The fourth [3,1]S° level of four electrons on a many-valley donor of charge 18, by projecting the repulsion

In an isotropic effective-mass model, four electrons with spin and valley labels are bound to a fixed charge Z = 18. In the continuum and in effective hartree, H = Σᵢ(pᵢ²/2 − 18/rᵢ) + Σᵢ<ⱼ 1/rᵢⱼ. The sector [3,1]S° has an orbital function of Young symmetry [3,1] (three electrons can share an orbital, but not four), L = 0 and odd parity, with multiplets at E₁ ≤ E₂ ≤ …. Enclose E₄.

Bounds and ranges are rounded outwards (lower ends down, upper ends up), with levels without repulsion and the blocks' levels rounded down. The shares kept and each step's gap come from the printed numbers.

Without repulsion the orbitals lie at −162/n², and [3,1]S° begins with 1s2p²3p at −261; 1s2p²4p at −253.125; 1s2p²5p at −249.48; 1s2p²6p at −247.5; 1s2p²7p at −246.307. So E₄ ≥ −247.5. As Z → ∞ the fourth level becomes 1s2p²6p. The hydrogenic Slater integrals of 1s2p²6p, in units of Z, are F⁰ = 59/243, G¹ = 112/2187 for 1s2p; F⁰ = 0.02748, G¹ = 0.001599 for 1s6p; F⁰ = 93/512, F² = 45/512 for 2p²; F⁰ = 0.02576, F² = 0.002683, G⁰ = 7.900×10⁻⁴, G² = 0.001062 for 2p6p.

For a projector P on pair functions, Cauchy–Schwarz gives 1/r₁₂ ≥ P(P r₁₂ P)⁻¹P (Bazley). With a single function this replaces ⟨1/r₁₂⟩ by 1/⟨r₁₂⟩. At Z = 18 the six pairs of 1s2p²6p [3,1]S° are:
pair | number | ⟨1/r₁₂⟩ | ⟨r₁₂⟩ | share kept
1s2p [1,1]P° | 1/2 | F⁰ − G¹/3 = 4.063 | 0.2990 | 82%
1s2p [2]P° | 3/2 | F⁰ + G¹/3 = 4.678 | 0.2838 | 75%
1s6p [2]P° | 1 | F⁰ + G¹/3 = 0.5042 | 2.946 | 67%
2p² [1,1]Pᵉ | 1 | F⁰ − F²/5 = 2.953 | 0.4010 | 84%
2p6p [1,1]Pᵉ | 1/2 | F⁰ − F²/5 + G⁰ − G²/5 = 0.4644 | 2.961 | 73%
2p6p [2]Pᵉ | 3/2 | F⁰ − F²/5 − G⁰ + G²/5 = 0.4436 | 2.962 | 76%
Summed over pairs, that keeps 10.5 of a repulsion of 13.4.

Let P cover all pairs from 1s, 2p–6p, so that an electron outside this set feels no repulsion. Lower all omitted orbitals of each l to the first of them, written for instance ≥7p (Fox). This comparison Hamiltonian splits into blocks. The inner block, with all four in the set, has 50 states, starting at −246.610, −240.516, −237.768 and −236.278. The others have infinitely degenerate levels. Here are the lowest few, one for each symmetry of the core, which is named by its largest component:
1s2p² [2,1]Pᵉ + ≥7p: −232.980 − 162/49 ≥ −236.287
1s2p [1,1]P° + ≥3d, ≥3d: −198.963 − 162/9 − 162/9 ≥ −234.963
1s2p [2]P° + ≥3d, ≥3d: −198.722 − 162/9 − 162/9 ≥ −234.722
1s2p3p [3]Pᵉ + ≥7p: −213.738 − 162/49 ≥ −217.045
The first undercuts −236.278, so E₄ ≥ −236.287.

Next we add hydrogenic shells or compact orbitals r^(l+j) exp(−14.4r), j = 0, 1, …, whose one-electron levels are also replaced by lower bounds. Compact (1,1) means one s and one p in all. At each step E₄ lies above the lesser of the two block columns, and below full CI in the same orbitals, all verified in interval arithmetic. Gaps are relative to 12.838, the best CI energy's rise above −247.5, and times leave out the integrals and the other moves.
step | added | states | inner block's fourth level | lowest other block | CI | gap | seconds | other moves tried, and their gaps
1 | 1s, 2p–6p | 50 | −236.278 | [2,1]Pᵉ + ≥7p at −236.287 | −233.878 | 19% | 0.09 | –
2 | compact (1,1) | 180 | −235.489 | [2,1]Pᵉ + ≥7p at −235.501 | −234.049 | 11% | 0.06 | 7p: 14%
3 | compact (2,2,1) | 812 | −235.047 | [2,1]Pᵉ + ≥7p at −235.076 | −234.184 | 6.9% | 0.3 | 7p: 7.0%
4 | 7p | 1216 | −235.031 | [1,1]P° + ≥3d, ≥3d at −234.557 | −234.621 | 3.2% | 0.3 | compact (3,3,2,1): 5.4%
5 | compact (3,3,2,1) | 3658 | −234.908 | [1,1]P° + ≥3d, ≥3d at −234.537 | −234.639 | 2.1% | 0.6 | 8p: 3.0%; 3d: 3.1%
6 | compact (5,4,3,2) | 9708 | −234.845 | [1,1]P° + ≥3d, ≥3d at −234.527 | −234.650 | 1.5% | 1.5 | 8p: 1.9%; 3d: 2.0%
7 | compact (7,6,5,4,3) | 58668 | −234.777 | [1,1]P° + ≥3d, ≥3d at −234.519 | −234.662 | 0.90% | 12 | 8p: 1.4%; 3d: 1.5%
Step 4 moves the limiting block's ≥7p to ≥8p, worth 162(1/49 − 1/64) = 0.775, and the bound, now set by the inner block, gains 0.045. Thus −234.777 ≤ E₄ ≤ −234.662, from step 7.

These diagnostics are uncertified, and use unrounded values. The last CI state's repulsion of 12.2 comes mainly from the pair symmetries below. The fourth column is the share that the projection misses in each step's own CI state. The last is how far the fourth inner level, whichever state that then is, falls if this symmetry's repulsion is dropped.
symmetry | pairs | repulsion | missed at steps 1–7 | fall
[2]P° | 2.50 | 6.84 | 20%, 7.2%, 4.1%, 3.5%, 2.4%, 1.8%, 1.2% | 7.01
[1,1]Pᵉ | 1.50 | 2.91 | 12%, 7.0%, 2.3%, 1.5%, 0.64%, 0.48%, 0.22% | 2.95
[1,1]P° | 0.50 | 1.93 | 11%, 3.4%, 1.1%, 1.1%, 0.63%, 0.39%, 0.19% | 1.97
[2]Pᵉ | 1.50 | 0.565 | 25%, 13%, 7.6%, 1.6%, 0.82%, 0.55%, 0.35% | 0.589
In all 0.092 is missed, 87% of it in [2]P° pairs, against a last gap of 0.115. Traces aside, the CI state (in brackets, the inner block's) has 1.000 (1.000) s and 3.000 (3.000) p electrons, and in unscreened orbitals it includes 63% (67%) 1s2p²6p, 26% (21%) 1s2p²7p, 6.8% (6.6%) 1s2p²5p and 1.2% (1.2%) 1s2p²4p.

Only a core of unnatural parity couples with a free electron to S°. The [3,1]S° continuum starts at the lowest [2,1]Pᵉ level of three electrons, which a separate calculation puts in [−231.56, −231.47]. So E₄ is bound by 3.10 to 3.31. Step 7's other eigenvalues put E₁ in [−244.811, −244.703], E₂ in [−238.889, −238.782] and E₃ in [−236.209, −236.105]. With the inner block's next level in place of its fourth, the lower bound on E₅ first clears −234.662 at step 4, with −234.557, and reaches −234.519 at step 7, which proves E₅ − E₄ ≥ 0.143.

Beyond first order, Δ = E₄ + (55/72)Z² − 0.74460Z lies in [−0.680, −0.564]. Projection and CI at other charges give:
Z = 6 (1s, 2p–10p, 3d + 25 compact): E₄ in [−23.634, −23.606], Δ in [−0.602, −0.573]
Z = 10 (1s, 2p–8p, 3d + 25 compact): E₄ in [−69.560, −69.518], Δ in [−0.618, −0.575]